Effective mass along ∇z from the ground state's density, in a tetragonal lattice with space group P4/mmm

In the infinite continuum, H = −∇² + (∇²√ρ)/√ρ has ground state √ρ, where

ρ = 1 − 0.15 C₁ − 0.4 C₂
C₁ = cos z
C₂ = cos x cos z + cos y cos z

The coordinates are the phases of the reciprocal basis vectors, in which ∇² = ∂x² + ∂y² + 0.25∂z². For small k along ∇z the lowest band is φ|k|². Bound φ = m/m*, which is also a mean-field condensate's superfluid fraction at this density.

Bounds are rounded outwards (lower ones down, upper ones up). Percentages come from the printed numbers.

For periodic u, the state √ρ exp(iκ(z + u)) has energy κ²J, where J = ⟨ρ|∇(z + u)|²⟩ is a mean over the cell. The best u is exact to order κ², so φ = min J/0.25. Term by term, 0.05 ≤ ρ ≤ 1.95, so φ ≥ 0.05. By Cauchy–Schwarz, any conserved current also gives a lower bound. A uniform one gives φ ≥ 1/⟨1/ρ⟩ ≥ 0.85, and straight streamlines (Leggett) the mean of each line's harmonic mean, φ ≥ 0.89. At fixed z, ρ averages to 1 − 0.15 cos z, so the best u(z) gives the harmonic mean of that, φ ≤ 0.989.

Any u has a residual r = ∇·ρ∇(z + u), and correcting it would lower J by exactly ⟨r (−∇·ρ∇)⁻¹ r⟩. Replacing ρ there by its extremes puts the minimum between J − R/0.05 and J − R/1.95, where R = ⟨r (−∇²)⁻¹ r⟩. These six waves are needed, with −∇²f = tf:

wave | t | mean square
f₁ = sin z | 0.25 | 1/2
f₂ = cos x sin z + cos y sin z | 1.25 | 1/2
f₃ = sin 2z | 1 | 1/2
f₄ = cos x sin 2z + cos y sin 2z | 2 | 1/2
f₅ = cos x cos y sin 2z | 3 | 1/8
f₆ = cos 2x sin 2z + cos 2y sin 2z | 5 | 1/2

∇z·∇C₁ = −0.25 f₁ and ∇z·∇C₂ = −0.25 f₂. So u = 0 has r = 0.0375 f₁ + 0.1 f₂ and R = 0.0375²×(1/2)/0.25 + 0.1²×(1/2)/1.25 ≈ 0.0068125, giving 0.455 ≤ φ ≤ 0.987, which gains nothing from below. Next vary u in f₁ and f₂.

−∇·(C₁∇f₁) = (1/4) f₃
−∇·(C₂∇f₁) = (1/4) f₄
−∇·(C₁∇f₂) = (3/4) f₄
−∇·(C₂∇f₂) = (1/4) f₃ + (3/2) f₅ + (5/8) f₆

With coefficients c₁ and c₂, J = 0.25 − 0.0375 c₁ − 0.1 c₂ + 0.125 c₁² + 0.625 c₂². Near its minimum, u = 0.15 f₁ + 0.08 f₂ has J ≈ 0.24319 and
r = 0.013625 f₃ + 0.024 f₄ + 0.048 f₅ + 0.02 f₆.
Then R ≈ 0.000373 (39% from f₄, 26% from f₅, 25% from f₃ and the rest from f₆), so 0.942 ≤ φ ≤ 0.972. The best u has the symmetry of ∇z·∇ρ, and all such waves up to a cutoff give:

symmetrized waves in u | J/0.25 ≤ | φ ≥ | φ ≤ | width/(1 − φ) | time
3 with t ≤ 1.25 | 0.973 | 0.949 | 0.972 | 79% | 1 ms
7 with t ≤ 3 | 0.9713 | 0.9648 | 0.9712 | 22% | 0.8 ms
16 with t ≤ 6 | 0.9709 | 0.9694 | 0.9709 | 5.1% | 17 ms
36 with t ≤ 11.25 | 0.97079 | 0.97060 | 0.97079 | 0.65% | 4 ms
80 with t ≤ 21.25 | 0.970770 | 0.970743 | 0.970769 | 0.089% | 2 ms
177 with t ≤ 39.25 | 0.9707660 | 0.9707634 | 0.9707659 | 0.0086% | 28 ms
390 with t ≤ 70 | 0.97076560 | 0.97076542 | 0.97076560 | 0.00062% | 73 ms

So 1.03011478 ≤ m*/m ≤ 1.03011498. Second order in ρ − 1 gives 1 − 0.0068125/0.25, which is provably too high, by about 6.8% of 1 − φ. Along ∇x, φ lies in [0.9650, 0.9651], so that direction is heavier.

Changing the modulation gives:

ρ | second order | certified φ
1 − 0.075 C₁ − 0.2 C₂ | 0.9932 | [0.9930, 0.9931]
1 − 0.4 C₂ | 0.9840 | [0.9831, 0.9832]
1 − 0.15 C₁ | 0.9888 | [0.9886, 0.9887]